A ladder of bounds on the lowest ¹A′, ³A′ and ³A″ levels of LiH₂³⁺ (isosceles triangle with apex angle 90°, R = 0.8 bohr)

Two electrons move in the continuum around fixed nuclei: Li and H(2) are each a distance R from H(1), at an angle of 90°, where R = 0.8. In atomic units Ĥ = h₁ + h₂ + 1/r₁₂, with h = −∇²/2 − 3/r_Li − 1/r_H(1) − 1/r_H(2). Energies omit the nuclear repulsion, 1/0.8 + 3/0.8 + 3/1.1314 ≈ 7.652. The point group is Cs, with Li at (0.36, 0, 0), H(1) at (−0.36, −0.36, 0) and H(2) at (−0.72, 0.36, 0). In each of the sectors ¹A′ (totally symmetric), ³A′ and ³A″ (transforming like z), the levels are E₀ ≤ E₁ ≤ …, with each multiplet counted once. Enclose E₀.

Bounds are rounded outwards (lower ones and ρ down, upper ones up). Percentage gaps come from the printed numbers.

The simplest bound unites the centres. With the hydrogen-like g_A = −∇²/2 − 5/r_A, h = (3/5)g_Li + (1/5)g_H(1) + (1/5)g_H(2), so dropping the repulsion and filling each g's shells gives at least −25 for singlets (1s²) and −15.625 for triplets (1s 2s). The states of h below −0.61 are counted by the eigenvalues above 1 of its Birman–Schwinger kernel. Expanding that in 1950 Sturmians, with a bound on the rest, shows that eigenvalue number 31 is at most 0.933, so there are only 30: 20×a′ + 10×a″. Gaussian orbitals |i⟩ approximate those, and 8×a′ + 4×a″ more allow for correlation. Bounds on their residuals prove h ≥ Σ eᵢ|i⟩⟨i| − 0.61(1 − P), where P projects on all 42. These are the main ones used below, with their radius about the centre of charge, their mean inverse distance from each kind of centre (which shows where they sit) and their e:

orbital | √⟨r²⟩ | ⟨1/r_Li⟩ | ⟨1/r_H(1)⟩ | ⟨1/r_H(2)⟩ | e
1a′ | 0.625 | 2.95 | 1.39 | 0.97 | −6.714
2a′ | 1.06 | 1.23 | 1.43 | 1.48 | −3.503
3a′ | 1.28 | 0.97 | 1.05 | 0.92 | −2.728
1a″ | 1.35 | 0.95 | 0.87 | 0.76 | −2.558
4a′ | 1.8 | 0.88 | 0.66 | 0.55 | −2.197
5a′ | 2.2 | 0.63 | 0.64 | 0.69 | −1.512
2a″ | 2.3 | 0.56 | 0.55 | 0.56 | −1.395
3a″ | 2.4 | 0.51 | 0.51 | 0.48 | −1.322
4a″ | 3.1 | 0.47 | 0.44 | 0.40 | −1.218

¹A′ has 28·29/2 (a′⊗a′) + 14·15/2 (a″⊗a″) = 511 configurations. ³A′ has 28·27/2 (a′⊗a′) + 14·13/2 (a″⊗a″) = 469 configurations. ³A″ has 28·14 (a′⊗a″) = 392 configurations. Without repulsion a configuration has its bare energy, the sum of its e. A state with an electron outside P is only known to lie above −6.714 − 0.61 = −7.324, a ceiling on every bound from these orbitals. Bazley's projection restores part of the repulsion: by Cauchy–Schwarz, 1/r₁₂ is at least the operator that is (Q r₁₂ Q)⁻¹ on a set Q of configurations and 0 elsewhere, so that replacement lowers every level.

Alone in Q, a configuration is lifted by 1/⟨r₁₂⟩, which is less than its true ⟨1/r₁₂⟩, while the others stay at their bare energies. The lowest few are:

sector | configuration | bare | ⟨r₁₂⟩ | bare + 1/⟨r₁₂⟩ | ⟨1/r₁₂⟩
¹A′ | (1a′)² | −6.714 − 6.714 = −13.428 | 0.7276 | −12.05 | 1.86
¹A′ | 1a′ 2a′ | −6.714 − 3.503 = −10.217 | 1.112 | −9.32 | 1.25
¹A′ | 1a′ 3a′ | −6.714 − 2.728 = −9.442 | 1.250 | −8.64 | 1.04
¹A′ | 1a′ 4a′ | −6.714 − 2.197 = −8.911 | 1.669 | −8.31 | 0.838
³A′ | 1a′ 2a′ | −6.714 − 3.503 = −10.217 | 1.303 | −9.45 | 0.891
³A′ | 1a′ 3a′ | −6.714 − 2.728 = −9.442 | 1.384 | −8.72 | 0.852
³A′ | 1a′ 4a′ | −6.714 − 2.197 = −8.911 | 1.713 | −8.33 | 0.688
³A′ | 1a′ 5a′ | −6.714 − 1.512 = −8.226 | 2.206 | −7.77 | 0.562
³A″ | 1a′ 1a″ | −6.714 − 2.558 = −9.272 | 1.420 | −8.57 | 0.834
³A″ | 1a′ 2a″ | −6.714 − 1.395 = −8.109 | 2.207 | −7.66 | 0.540
³A″ | 1a′ 3a″ | −6.714 − 1.322 = −8.036 | 2.306 | −7.60 | 0.507
³A″ | 1a′ 4a″ | −6.714 − 1.218 = −7.932 | 2.903 | −7.59 | 0.434

With Q made of all configurations of the lowest orbitals (20 s in all), each sector's first two levels are bounded as follows:

orbitals | size of Q in ¹A′ | E₀ ≥ | E₁ ≥ | size of Q in ³A′ | E₀ ≥ | E₁ ≥ | size of Q in ³A″ | E₀ ≥ | E₁ ≥
1 | 1 | −12.054 | −10.217 | 0 | −10.217 | −9.442 | 0 | −9.272 | −8.109
2 | 3 | −12.020 | −9.442 | 1 | −9.450 | −9.442 | 0 | −9.272 | −8.109
3 | 6 | −12.015 | −9.277 | 3 | −9.450 | −8.911 | 0 | −9.272 | −8.109
4 | 7 | −12.011 | −9.277 | 3 | −9.450 | −8.911 | 3 | −8.567 | −8.109
6 | 16 | −11.978 | −9.253 | 10 | −9.429 | −8.710 | 5 | −8.561 | −8.109
9 | 31 | −11.974 | −9.239 | 22 | −9.422 | −8.707 | 14 | −8.556 | −8.036
13 | 55 | −11.971 | −9.238 | 42 | −9.422 | −8.690 | 36 | −8.539 | −7.651
30 | 265 | −11.957 | −9.226 | 235 | −9.414 | −8.682 | 200 | −8.532 | −7.640
36 | 378 | −11.929 | −9.174 | 342 | −9.395 | −8.665 | 288 | −8.515 | −7.628
42 | 511 | −11.815 | −9.127 | 469 | −9.369 | −8.642 | 392 | −8.494 | −7.625

For a normalized ψ of K symmetrized correlated Gaussians, λ = ⟨Ĥ⟩ is an upper bound and r = (Ĥ − λ)ψ is the residual. If λ < ρ ≤ E₁, then (Ĥ − E₀)(Ĥ − ρ) ≥ 0, which gives Temple's E₀ ≥ λ − ‖r‖²/(ρ − λ). Even with half its kinetic energy, h is certified to stay above −11.5. So with T the electrons' kinetic energy and any s > 0, Ĥ + c ≥ (T + s)/2 for c = 23 + s/2. Dividing the product by Ĥ + c discounts the residual's short wavelengths, and gives the weighted bound E₀ ≥ λ − μ(ρ + c)/(ρ − λ) for a certified μ ≥ 2⟨r|(T + s)⁻¹|r⟩. Both norms are rounded up far enough to cover the rounding of λ.

¹A′ has ρ = −9.127, s = 5 and c = 25.5:

K | λ | ‖r‖² | μ | Temple's bound | weighted bound | seconds
4 | −11.604 | 23.2 | 0.175 | −20.98 | −12.761 | 0.06
8 | −11.675 | 18.4 | 0.0642 | −18.90 | −12.088 | 0.1
16 | −11.6986 | 8.18 | 0.0142 | −14.88 | −11.7891 | 0.3
32 | −11.7039 | 3.69 | 0.00253 | −13.14 | −11.7200 | 0.8
64 | −11.70481 | 1.71 | 0.000309 | −12.369 | −11.70678 | 2.1
128 | −11.704915 | 0.665 | 3.12×10⁻⁵ | −11.963 | −11.705114 | 6.2
256 | −11.7049248 | 0.326 | 4.23×10⁻⁶ | −11.832 | −11.7049517 | 24

In the last row ρ − λ = 2.5779248, so the weighted bound subtracts 4.23×10⁻⁶·16.373/2.5779248 ≤ 0.0000269.

³A′ has ρ = −8.642, s = 5 and c = 25.5:

K | λ | ‖r‖² | μ | Temple's bound | weighted bound | seconds
4 | −9.184 | 19.5 | 0.222 | −45.2 | −16.089 | 0.08
8 | −9.297 | 13.2 | 0.102 | −29.5 | −11.923 | 0.2
16 | −9.338 | 10.2 | 0.0304 | −24.0 | −10.075 | 0.3
32 | −9.350 | 5.07 | 0.00653 | −16.52 | −9.506 | 0.8
64 | −9.3528 | 2.10 | 0.000860 | −12.31 | −9.3732 | 2.0
128 | −9.35318 | 0.852 | 0.000117 | −10.56 | −9.35596 | 5.8
256 | −9.353218 | 0.428 | 1.59×10⁻⁵ | −9.956 | −9.353595 | 26

In the last row ρ − λ = 0.711218, so the weighted bound subtracts 1.59×10⁻⁵·16.858/0.711218 ≤ 0.000377.

³A″ has ρ = −7.625, s = 5 and c = 25.5:

K | λ | ‖r‖² | μ | Temple's bound | weighted bound | seconds
4 | −8.410 | 15.5 | 0.119 | −28.2 | −11.120 | 0.1
8 | −8.462 | 9.69 | 0.0356 | −20.1 | −9.223 | 0.2
16 | −8.477 | 5.27 | 0.00868 | −14.67 | −8.660 | 0.6
32 | −8.4816 | 2.90 | 0.00177 | −11.87 | −8.5186 | 1.3
64 | −8.48232 | 1.24 | 0.000376 | −9.93 | −8.49016 | 3.1
128 | −8.48244 | 0.568 | 8.77×10⁻⁵ | −9.145 | −8.48427 | 12
256 | −8.482473 | 0.483 | 2.10×10⁻⁵ | −9.046 | −8.482911 | 41

In the last row ρ − λ = 0.857473, so the weighted bound subtracts 2.10×10⁻⁵·17.875/0.857473 ≤ 0.000438.

Here are the lower bounds together. In brackets is each one's gap to the best upper bound, relative to the ionization energy (the ion's ground energy, from a separate trial function, less this level's upper bound: −6.712 + 11.704 = 4.992 for ¹A′, −6.712 + 9.353 = 2.641 for ³A′, −6.712 + 8.482 = 1.770 for ³A″).

method | ¹A′ | ³A′ | ³A″
united centres | −25 (266%) | −15.625 (237%) | −15.625 (404%)
bare | −13.428 (35%) | −10.217 (33%) | −9.272 (45%)
Bazley, one configuration | −12.054 (7.0%) | −9.450 (3.7%) | −8.568 (4.8%)
Bazley, 42 orbitals | −11.815 (2.2%) | −9.369 (0.60%) | −8.494 (0.65%)
Temple | −11.832 (2.5%) | −9.956 (23%) | −9.046 (32%)
weighted | −11.7049517 (0.00054%) | −9.353595 (0.014%) | −8.482911 (0.025%)
E₀ ∈ | [−11.7049517, −11.7049248] | [−9.353595, −9.353218] | [−8.482911, −8.482473]

³A′ − ¹A′ is in [2.3513298, 2.3517337], and the first row whose bound on ³A′ proves that order is "bare". ³A″ − ¹A′ is in [3.2220138, 3.2224787], and the first row whose bound on ³A″ proves that order is "bare". Adding at least 7.651 for the centres puts ¹A′ above −4.054, at least 3.168 above separated ground-state Li⁺ + H⁺ + H⁺ (at most −(3 − 5/16)² ≤ −7.222, by a screened 1s² trial function). Adding at least 7.651 for the centres puts ³A′ above −1.703, at least 3.297 above separated ground-state Li²⁺ + H + H⁺ (−9/2 − 1/2 = −5). The lowest triplet is ³A′, as the same methods give ³A″ ≥ −8.482911. The last trial functions have these means, which are not bounds (Σ runs over the electrons, and equivalent centres are averaged):

state | kinetic energy | r₁₂ | 1/r₁₂ | Σ1/r_Li | Σ1/r_H(1) | Σ1/r_H(2)
¹A′ | 7.466 | 0.841 | 1.581 | 5.319 | 2.794 | 2.000
³A′ | 7.060 | 1.40 | 0.826 | 4.048 | 2.685 | 2.409
³A″ | 5.831 | 1.61 | 0.737 | 3.732 | 2.169 | 1.685